Bounds on the spin states of a square-planar d³ complex

The cluster has seven orbitals and seven electrons, with model parameters in eV:
- ion A: orbitals xz, yz, xy, z² and x²−y² at ε = −3.6, with x²−y² raised by 1.5; U = 4, J = 0.6
- ligand L: orbitals z² and x²−y² at ε = 0; no interaction
Each atom has Σ εᵢnᵢ + U Σ nᵢ↑nᵢ↓, plus Kanamori's (U − 5J/2)nᵢnⱼ − 2J Sᵢ·Sⱼ + J(c†ᵢ↑c†ᵢ↓cⱼ↓cⱼ↑ + h.c.) for each pair of its orbitals. The hopping −t Σσ (c†ᵢσ cⱼσ + h.c.) has t = 0.6 for A(z²)–L(z²); t = 1.02 for A(x²−y²)–L(x²−y²). Ligand orbitals are named after the d orbitals whose symmetry they share.

E(S) is this finite model's lowest energy with total spin S, measured from −4.2 eV, the rounded minimum without hopping. Which spin is lowest, and how much of the Hilbert space does a proof need?

Bounds are rounded outwards (lower ones down, upper ones up, after a tiny safety margin that can shift even round values). Differences and percentages come from the printed numbers.

Write n(s) for an atom with n electrons and spin s. The atomic multiplets used below are
- A: 3(3/2) at −4.2; 3(1/2) at −2.4 and −1.075; 4(2) at −1.2 and 0.3; 4(1) at 1.2, 2.130 and 2.7; 4(0) at 2.4, 3.330 and 3.9; 5(5/2) at 5.5; 5(3/2) at 8.5
- L: 0 for any filling

Sort the states of spin S into classes by the multiplet on each atom. If a state's parts have lengths xₖ, then ⟨H⟩ ≥ Σ fₖxₖ² − 2Σ τₖₗxₖxₗ, where fₖ is class k's atomic energy and τₖₗ, for l < k, is the norm of the hopping between two classes. So this comparison matrix's lowest eigenvalue bounds E(S) from below. H also conserves the parity of the electron count in each of {A(z²), L(z²)}, {A(x²−y²), L(x²−y²)}, A(xz), A(yz) and A(xy), so each parity sector can have its own matrix, and E(S) is at least the least of their bounds. Numerically a lowest state lies in (even, even, odd, even, even) for S = 1/2 and (even, even, odd, odd, odd) for S = 3/2 and 5/2. There the matrix has 36 classes for S = 1/2, 16 classes for S = 3/2 and seven classes for S = 5/2, of which the table lists the main ones.

class | A L | f | τ to earlier rows, S = 1/2 | τ to earlier rows, S = 3/2 | τ to earlier rows, S = 5/2 | x² at the bound, S = 3/2 | true weight
1 | 3(3/2) 4(0) | 0 | no such state | – | no such state | 0.881 | 0.887
2 | 3(1/2) 4(0) | 1.8 | – | no such state | no such state | – | –
3 | 4(2) 3(1/2) | 3 | no such state | 0.671 to 1 | – | 0.041 | 0.039
4 | 3(1/2) 4(0) | 3.125 | – | no such state | no such state | – | –
5 | 4(2) 3(1/2) | 4.5 | no such state | 1.14 to 1 | – | 0.051 | 0.050
6 | 4(1) 3(1/2) | 5.4 | 0.735 to 2 | 0.520 to 1 | no such state | 0.009 | 0.008
7 | 4(1) 3(1/2) | 6.33 | 0.404 to 2, 0.613 to 4 | no such state | no such state | – | –
8 | 4(0) 3(1/2) | 6.6 | 0.424 to 2 | no such state | no such state | – | –
9 | 4(1) 3(1/2) | 6.9 | 1.25 to 2 | 0.883 to 1 | no such state | 0.014 | 0.014
10 | 4(0) 3(1/2) | 7.53 | 0.233 to 2, 0.354 to 4 | no such state | no such state | – | –
11 | 4(0) 3(1/2) | 8.1 | 0.721 to 2 | no such state | no such state | – | –
12 | 5(5/2) 2(0) | 9.7 | no such state | no such state | 0.721 to 3, 0.424 to 5 | – | –
13 | 5(5/2) 2(1) | 9.7 | no such state | 1.12 to 3, 0.657 to 5 | 0.853 to 3, 0.502 to 5 | 0.001 | 0.001
14 | 5(3/2) 2(1) | 12.7 | 1.18 to 6, 0.693 to 9 | 0.559 to 3, 0.329 to 5, 0.931 to 6, 0.548 to 9 | 0.912 to 3, 0.537 to 5 | 0.0007 | 0.0003
the rest | … | … | … | … | … | 0.002 | 0.001

With their entries unrounded, the whole matrices' lowest eigenvalues are at least 1.1890, −0.5812 and 2.7183. Next, keep all states below a cut in f. Alone they give an upper bound. Keeping their coupling to the rest, whose own block is replaced by floors from its comparison matrix, gives a lower bound. For S = 3/2 the cuts keep 4, 10, 38, 111 and 261 of 392 states. The last row is a verified diagonalization, and the others took 2.7 s in all.

method | E(1/2) | E(3/2) | E(5/2)
classes by charge alone | ≥ 1.086 | ≥ −0.818 | ≥ 2.698
classes by multiplet | ≥ 1.077 | ≥ −0.665 | ≥ 2.590
classes by multiplet and parity | ≥ 1.189 | ≥ −0.582 | ≥ 2.718
cut at 1 eV | ≥ 1.189 | [−0.582, 0.001] | ≥ 2.718
cut at 3 eV | [1.189, 1.801] | [−0.582, 0.001] | ≥ 2.718
cut at 6 eV | [1.189, 1.656] | [−0.581, −0.440] | [2.718, 3.001]
cut at 10 eV | [1.238, 1.282] | [−0.572, −0.547] | [2.733, 2.819]
cut at 16 eV | [1.251, 1.260] | [−0.569, −0.568] | [2.733, 2.738]
all states | [1.2517, 1.2518] | [−0.5685, −0.5684] | [2.7337, 2.7338]

For S = 3/2 the multiplet bound in the sector shown misses the last row's upper end by 0.0128 eV, or 2.3% of |E(3/2)|, which measures the gain from hopping. Making the true state's couplings between classes all negative changes nothing, so the slack comes from its parts not attaining the norms and floors. Finer classes needn't help: for S = 1/2 and 5/2, splitting the charge classes by multiplet lowers the bound. The ground state is a quartet, as the same diagonalization puts the spins not shown at or above 9.69 eV, and the doublet is 1820.1 to 1820.3 meV higher. Given its upper bound, the rows down to classes by charge alone already exclude the other spins shown.

With every hopping scaled, the bound by multiplet and parity and a numerical eigenvector give these brackets.

factor | E(1/2) | E(3/2) | E(5/2) | width/|E(3/2)|
0.25 | [1.7610, 1.7642] | [−0.03755, −0.03748] | [2.98294, 2.98302] | 0.19%
0.5 | [1.644, 1.658] | [−0.14911, −0.14818] | [2.9312, 2.9324] | 0.63%
1.5 | [0.459, 0.629] | [−1.260, −1.207] | [2.353, 2.416] | 4.4%
2 | [−0.509, −0.164] | [−2.142, −2.012] | [1.844, 1.995] | 6.5%